One electron on the bare nuclei of C₂H₆OS (SMILES CC(O)S)

The 10 nuclei of C₂H₆OS are fixed by this idealized Z-matrix, in bohr and degrees:
C1
C2 C1 2.85
O3 C2 2.7 C1 109
S4 C2 3.4 C1 111 O3 −120
H5 C1 2.05 C2 112 O3 60
H6 C1 2.05 C2 110 O3 −60
H7 C1 2.05 C2 112 O3 180
H8 C2 2.05 C1 110 H5 175
H9 O3 1.85 C2 105 C1 −165
H10 S4 2.55 C2 96 C1 60
One nonrelativistic electron in ℝ³ has H = −½Δ − Σ Zᵢ/rᵢ in atomic units. We enclose the deepest levels of this ion, C₂H₆OS⁴¹⁺.

Bounds are rounded outwards (lower ones down, upper ones up). Percentages come from the printed numbers.

Near a nucleus Z, the other 9 attract by Φ + U₁ + U₂ + …, where the multipole Uₗ has the angular mean square (Mₗrˡ)²/(2l+1), so M₁ is the field. Its 1s level should be near e = −Z²/2 − Φ. Distances are shown rounded, but all sums use them unrounded.
S4: Φ = 6/5.16 + 6/3.4 + 8/4.98 + 2×1/5.57 + 1/6.98 + 1/4.59 + 1/4.86 + 1/2.55 ≈ 5.852, so e ≈ −133.852. The fields, 0.52 from C2, 0.32 from O3, 0.23 from C1, 0.15 from H10 and 5 more, combine to M₁ = 1.15; M₂ = 0.208 and M₃ = 0.059.

Cutting space into disjoint balls and their exterior, with Neumann conditions, lowers every level. For a nucleus alone in a ball of radius d, the slopes of hydrogen's regular s and p solutions at Zd give floors, in units of Z²: S (d = 1) has its first two levels above −0.501×256 and −0.126×256; O (d = 0.7) has no level under −0.503×64; C (d = 0.7) has no level under −0.522×36; H (d = 0.5) has no level under −3.056. In O3's ball the others attract by at most Σ Z/(distance − 0.7) ≈ 6/3.82 + 6/2 + 16/4.28 + 1/4.35 + 1/4.29 + 1/5.63 + 1/3.10 + 1/1.15 + 1/4.51, which rounds up to 10.4. The exterior's potential is harmonic, so it is lowest on some ball's surface. For each ball, here are that attraction, the floors under its first two levels, and the floor under the potential on its surface.
ball | others | first | second | surface
C1 | 11.4 | −30.2 | – | −20.0
C2 | 15.0 | −33.8 | – | −23.6
O3 | 10.4 | −42.6 | – | −21.9
S4 | 7.8 | −136.1 | −40.1 | −23.8
H9 (the worst H) | 13.6 | −16.7 | – | −15.6
So at most one level lies under ρ = −42.6, set by O3's first level, and the ground energy is at least −136.1, against −882 for the united atom. The balls tried give no ρ a full hartree above the 1s levels of C and O, so those aren't enclosed.

With that count, Temple's lower bound lies about σ²/(−42.6 − e) under the energy of a trial function with variance σ². A plain 1s has σ² ≈ M₁²/Z² + 9M₂²/2Z⁴ + 45M₃²/Z⁶. The factor 1 + Σ Uₗ(1/(lZ²) + r/((l+1)Z)), over l ≤ L, cancels those multipoles and gains about 9M₁²/4Z⁴ + 15M₂²/2Z⁶ + 525M₃²/8Z⁸.
S4: σ² ≈ 1.15²/256 + 0.208²/14564 + 0.059²/372827 ≈ 0.0052, and with every remainder bounded it is at most 0.0052, costing 0.0052/91.3 = 5.7×10⁻⁵. Polarizing gains 4.5×10⁻⁵ + 1.9×10⁻⁸ + 5.3×10⁻¹¹, and leaves σ² ≤ 3.3×10⁻⁶, 2.5×10⁻⁸, 1.5×10⁻⁸ for L = 1, 2, 3.

Temple's and Ritz's bounds take 0.1 s of interval arithmetic. The table has the level's enclosure without polarization, its widths before rounding as L grows, and the best enclosure.
level | near | L=0 | widths at L=1, 2, 3 | best | width/Φ
1 | S4 | [−133.851718, −133.851660] | 4×10⁻⁸, 3×10⁻¹⁰, 2×10⁻¹⁰ | [−133.851705834, −133.851705832] | 3×10⁻⁸%

To more digits S4's e is in [−133.8516605, −133.8516604], so level 1 lies between 4.53×10⁻⁵ and 4.55×10⁻⁵ below it. The balls' −136.1 was 1.7% too low.